Two-electron density-matrix bounds for 1,3,5-triazine (C₃H₃N₃) with C1–H1 at 2.2 Å, (8e, 8o)

The model geometry is planar D3h, with these bond lengths in Å: C1–N1, C1–N3, C2–N1, C2–N2, C3–N2, C3–N3 1.32; C1–H1, C2–H2, C3–H3 1.08. Angle: N3–C1–N1 125°. From there C1–H1 is set to 2.2 Å, the pieces moving rigidly. H is the Coulomb Hamiltonian of 8 electrons in the 8 natural orbitals of a ¹A₁ CASSCF/6-31G solution, with 17 inner orbitals (10 a₁, 7 b₂) kept full. This finite model is defined by its integrals in double precision, and its lower bounds say nothing about the continuum.

Orbitals (C2v labels; main atomic weights):
1 (b₁): π(C–N); C2/C3 2p 36%, N1/N3 2p 31%, N2 2p 20%
2 (a₂): π(C2–N1, C3–N3); N1/N3 2p 57%, C2/C3 2p 43%
3 (b₁): π(C–N); N2 2p 35%, C1 2p 31%, N1/N3 2p 22%
4 (a₁): σ(C1–H1); H1 1s 49%, C1 2p 34%
5 (a₁): σ*(C1–H1); H1 1s 51%, C1 2p 30%
6 (b₁): π*(C–N); C1 2p 41%, N2 2p 26%, C2/C3 2p 16%
7 (a₂): π*(C2–N1, C3–N3); C2/C3 2p 57%, N1/N3 2p 43%
8 (b₁): π*(C–N); C2/C3 2p 36%, N1/N3 2p 31%, N2 2p 19%

The determinant Φ with occupations |22220000⟩ lies at −278.3214 hartree. E is H's lowest singlet eigenvalue, in millihartree (mEh) from there, and −E will be called the correlation energy. How closely does each positivity condition bound E, and what does it forbid?

Energy bounds are rounded outwards (lower ones down, upper ones up). The gaps and percentages that follow come from the printed numbers, and are rounded down where marked ≥.

⟨H⟩ is linear in the one- and two-electron density matrices (the moments), so its minimum under conditions that every state obeys is a lower bound, here certified in interval arithmetic. The minimizing moments are called the optimum. With annihilators a, occupations n = a†a and their total N, ⟨B†B⟩ ≥ 0 for any linear combination B of monomials aa (D), a†a† (Q) or a†a (G). For aaa (T1) or a†aa (T2), the three-electron terms cancel in ⟨B†B + BB†⟩ ≥ 0. The moments are spin-invariant, and obey the sum rules ⟨X(N − 8)⟩ = ⟨XS_z⟩ = 0 for X = 1 or a†a. So the 8 electrons form 10 singlet and 18 triplet pairs, as do the 8 holes. The 352 distinct moments fill blocks of these sizes.
operators | A₁ | A₂ | B₁ | B₂
D, Q, spin 0 | 16 | 4 | 8 | 8
D, Q, spin 1 | 8 | 4 | 8 | 8
G, spin 0 | 24 | 8 | 16 | 16
G, spin 1 | 24 | 8 | 16 | 16
T1, spin 1/2 | 42 | 42 | 52 | 32
T1, spin 3/2 | 14 | 14 | 12 | 16
T2, spin 1/2 | 128 | 128 | 160 | 96
T2, spin 3/2 | 56 | 56 | 64 | 48

H couples Φ by V = 184 mEh to a function with occupations |22202000⟩ that lies Δ = 332 above it, so those two alone reach about Δ/2 − √(V² + Δ²/4) = −82. Full CI (492 ¹A₁ functions) gives a state Ψ with the leading weights |22220000⟩ 0.730, |22202000⟩ 0.139, |21120110⟩ 0.026, |22020200⟩ 0.018, |20220020⟩ 0.018, |12120101⟩ 0.012 and occupations 1.953, 1.896, 1.888, 1.672, 0.328, 0.112, 0.104, 0.047. Ψ proves E ≤ −175.381 and is numerically exact, so a lower bound's gap to that is its own slack. Among cheaper upper bounds, CISD (51 functions) gives −149, CISDT (159 functions) gives −151 and CISDTQ (333 functions) gives −173.74.

In the ladder, Pauli caps each spin orbital at one electron. An eigenvalue is the least value of a condition's mean square over B with coefficients of norm 1, and the last column has those below −10⁻⁵ of the next two conditions, at each optimum.
conditions | E ≥ | gap | gap over −E | seconds | eigenvalues
D | −2681 | 2505.619 | 1429% | 0.07 | Q −3.0, G −12
D+Pauli | −2372 | 2196.619 | 1252% | 0.1 | Q −1.0, G −6.0
DQ | −1129 | 953.619 | 544% | 0.2 | G −3.0, T1 −0.50
DG | −203.0 | 27.619 | 16% | 0.1 | Q −0.056, T1 −0.062
DQG | −198.0 | 22.619 | 13% | 0.2 | T1 −0.020, T2 −0.029
DQG+T1 | −183.09 | 7.709 | 4.4% | 0.4 | T2 −0.0090
DQG+T2 | −176.489 | 1.108 | 0.63% | 1.7 | T1 −0.00008
DQG+T1+T2 | −176.483 | 1.102 | 0.63% | 1.9 | –

D alone lets orbital 4 [σ(C1–H1)] hold 2.89 electrons, and Pauli closes 12% of the D gap.

The D+Pauli optimum violates Q, for example on orbitals 1, 3 [π(C–N)]. For B = a†₁↑a†₃↑, B†B = (1−n₁↑)(1−n₃↑) = 1 − n₁↑ − n₃↑ + n₁↑n₃↑ has the mean 0.002 in Ψ, but −0.730 in that optimum. In all, Q closes 57% of the D+Pauli gap. Imposing this inequality alone gives E ≥ −2305, or 5.4% of the gain from Q. All of Q on these 2 orbitals gives E ≥ −2111, or 21% of that gain.

The DQ optimum violates G, for example on orbitals 4 [σ(C1–H1)] and 6, 8 [π*(C–N)]. Take B₁ = a†₄↑a₆↓ and B₂ = a†₄↑a₈↓.
rounded mean of | Ψ | DQ
B₁†B₁ = (1−n₄↑)n₆↓ = n₆↓ − n₄↑n₆↓ | 0.011 | −0.038
B₂†B₂ = (1−n₄↑)n₈↓ = n₈↓ − n₄↑n₈↓ | 0.004 | −0.179
B₁†B₂ = (1 − n₄↑)a†₆↓a₈↓ | 0.000 | −0.595
The last column's −0.179 for B₂ is already impossible, and the cross term makes it worse. For B = B₁ + B₂, ⟨B†B⟩ = −0.038 − 0.179 − 2×0.595 = −1.407, against 0.015 in Ψ. In all, G closes 98% of the DQ gap. Imposing this 2×2 block alone gains next to nothing. All of G on these 3 orbitals gains next to nothing.

The DG optimum violates Q, for example on orbitals 2 [π(C2–N1, C3–N3)], 4 [σ(C1–H1)] and 5 [σ*(C1–H1)]. Take B₁ = a†₅↑a†₅↓, B₂ = a†₄↑a†₄↓ and B₃ = a†₂↑a†₂↓.
rounded mean of | Ψ | DG
B₁†B₁ = (1−n₅↑)(1−n₅↓) = 1 − n₅↑ − n₅↓ + n₅↑n₅↓ | 0.831 | 0.832
B₂†B₂ = (1−n₄↑)(1−n₄↓) = 1 − n₄↑ − n₄↓ + n₄↑n₄↓ | 0.159 | 0.158
B₃†B₃ = (1−n₂↑)(1−n₂↓) = 1 − n₂↑ − n₂↓ + n₂↑n₂↓ | 0.027 | 0.033
B₁†B₂ = a₅↓a₅↑a†₄↑a†₄↓ = a†₄↑a†₄↓a₅↓a₅↑ | −0.363 | −0.362
B₁†B₃ = a₅↓a₅↑a†₂↑a†₂↓ = a†₂↑a†₂↓a₅↓a₅↑ | 0.000 | 0.006
B₂†B₃ = a₄↓a₄↑a†₂↑a†₂↓ = a†₂↑a†₂↓a₄↓a₄↑ | 0.000 | 0.043
For B = B₁ + 2B₂ − B₃, the last column gives ⟨B†B⟩ = 0.832 + 4×0.158 + 0.033 − 4×0.362 − 2×0.006 − 4×0.043 = −0.135, against 0.042 in Ψ. In all, Q closes 18% of the DG gap. Imposing this 3×3 block alone gains next to nothing. All of Q on these 3 orbitals gains next to nothing.

The DQG optimum violates T1, for example on orbitals 2 [π(C2–N1, C3–N3)], 3 [π(C–N)], 6 [π*(C–N)], 7 [π*(C2–N1, C3–N3)] and 8 [π*(C–N)]. Take B₁ = a₈↑a₇↑a₆↑ and B₂ = a₈↑a₃↑a₂↑ (braces are anticommutators).
rounded mean of | Ψ | DQG
{B₁†, B₁} = n₆↑n₇↑n₈↑ + (1−n₆↑)(1−n₇↑)(1−n₈↑) = 1 − n₆↑ − n₇↑ − n₈↑ + n₆↑n₇↑ + n₆↑n₈↑ + n₇↑n₈↑ | 0.880 | 0.899
{B₂†, B₂} = n₂↑n₃↑n₈↑ + (1−n₂↑)(1−n₃↑)(1−n₈↑) | 0.014 | 0.001
{B₁†, B₂} = [n₈↑ + (1−n₈↑)]a†₆↑a†₇↑a₃↑a₂↑ = a†₆↑a†₇↑a₃↑a₂↑ | 0.073 | 0.089
In the last column the cross term's size exceeds the Cauchy–Schwarz limit √(0.899×0.001) = 0.030. For B = B₁ − 7B₂, ⟨B†B + BB†⟩ = 0.899 + 49×0.001 − 14×0.089 = −0.298, against 0.544 in Ψ. In all, T1 closes 66% of the DQG gap. Imposing this 2×2 block alone gives E ≥ −197.8, or 1.3% of the gain from T1. All of T1 on these 5 orbitals gives E ≥ −195.5, or 17% of that gain.

The DQG optimum violates T2, for example on orbitals 2 [π(C2–N1, C3–N3)] and 6, 8 [π*(C–N)]. For B = a†₆↓a₈↑a₂↑, {B†, B} = n₂↑(1−n₆↓)n₈↑ + (1−n₂↑)n₆↓(1−n₈↑) = n₆↓ − n₂↑n₆↓ + n₂↑n₈↑ − n₆↓n₈↑ has the mean 0.010 in Ψ, but −0.006 in that optimum. In all, T2 closes 95% of the DQG gap. Imposing this inequality alone gains next to nothing. All of T2 on these 3 orbitals gives E ≥ −197.6, or 1.9% of the gain from T2.

The DQG+T1 optimum violates T2, for example on orbitals 2 [π(C2–N1, C3–N3)], 3 [π(C–N)], 4 [σ(C1–H1)], 5 [σ*(C1–H1)], 6 [π*(C–N)] and 7 [π*(C2–N1, C3–N3)]. Take B₁ = a†₇↓a₄↑a₂↑, B₂ = a†₃↓a₆↑a₄↑ and B₃ = a†₄↓a₅↑a₄↑.
rounded mean of | Ψ | DQG+T1
{B₁†, B₁} = n₂↑n₄↑(1−n₇↓) + (1−n₂↑)(1−n₄↑)n₇↓ = n₇↓ + n₂↑n₄↑ − n₂↑n₇↓ − n₄↑n₇↓ | 0.7890 | 0.7884
{B₂†, B₂} = (1−n₃↓)n₄↑n₆↑ + n₃↓(1−n₄↑)(1−n₆↑) | 0.1819 | 0.1798
{B₃†, B₃} = n₄↑(1−n₄↓)n₅↑ + (1−n₄↑)n₄↓(1−n₅↑) | 0.0055 | 0.0078
{B₁†, B₂} = [n₄↑ + (1−n₄↑)]a†₂↑a†₃↓a₇↓a₆↑ = a†₂↑a†₃↓a₇↓a₆↑ | 0.0975 | 0.1052
{B₁†, B₃} = [n₄↑ + (1−n₄↑)]a†₂↑a†₄↓a₇↓a₅↑ = a†₂↑a†₄↓a₇↓a₅↑ | 0.0108 | −0.0241
{B₂†, B₃} = −[n₄↑ + (1−n₄↑)]a†₄↓a†₆↑a₅↑a₃↓ = −a†₄↓a†₆↑a₅↑a₃↓ | 0.0244 | 0.0339
For B = B₁ − 3B₂ + 12B₃, the last column gives ⟨B†B + BB†⟩ = 0.7884 + 9×0.1798 + 144×0.0078 − 6×0.1052 − 24×0.0241 − 72×0.0339 = −0.1206, against 1.1355 in Ψ. In all, T2 closes 86% of the DQG+T1 gap. Imposing this 3×3 block alone gains next to nothing. All of T2 on these 6 orbitals gives E ≥ −182.85, or 3.6% of the gain from T2.

The optima's moments, here and above, are uncertified. In this selection, n with no arrow counts both spins, and S is an orbital's spin.
rounded mean of | Ψ | DQG+T1+T2 | DQG+T1 | DQG | DQ
n₁ | 1.953 | 1.952 | 1.952 | 1.940 | 1.000
n₂ | 1.896 | 1.893 | 1.882 | 1.884 | 1.000
n₃ | 1.888 | 1.884 | 1.872 | 1.873 | 1.000
n₄ | 1.672 | 1.672 | 1.670 | 1.664 | 1.000
n₅ | 0.328 | 0.328 | 0.330 | 0.336 | 1.000
n₆ | 0.112 | 0.115 | 0.126 | 0.127 | 1.000
n₇ | 0.104 | 0.107 | 0.119 | 0.115 | 1.000
n₈ | 0.047 | 0.048 | 0.048 | 0.061 | 1.000
a†₅↑a†₅↓a₄↓a₄↑ | −0.363 | −0.362 | −0.361 | −0.364 | 0.000
a†₇↑a†₇↓a₂↓a₂↑ | −0.149 | −0.149 | −0.154 | −0.143 | 0.311
a†₆↑a†₆↓a₃↓a₃↑ | −0.149 | −0.149 | −0.149 | −0.145 | 0.093
S₂·S₆ | −0.022 | −0.023 | −0.025 | −0.026 | −0.070
S₆·S₈ | −0.011 | −0.011 | −0.012 | −0.009 | 0.234

So −176.483 ≤ E ≤ −175.381. CISD provably holds at least 149/198.0 ≥ 75.2% of the correlation energy by DQG, and 149/176.483 ≥ 84.4% by DQG+T1+T2.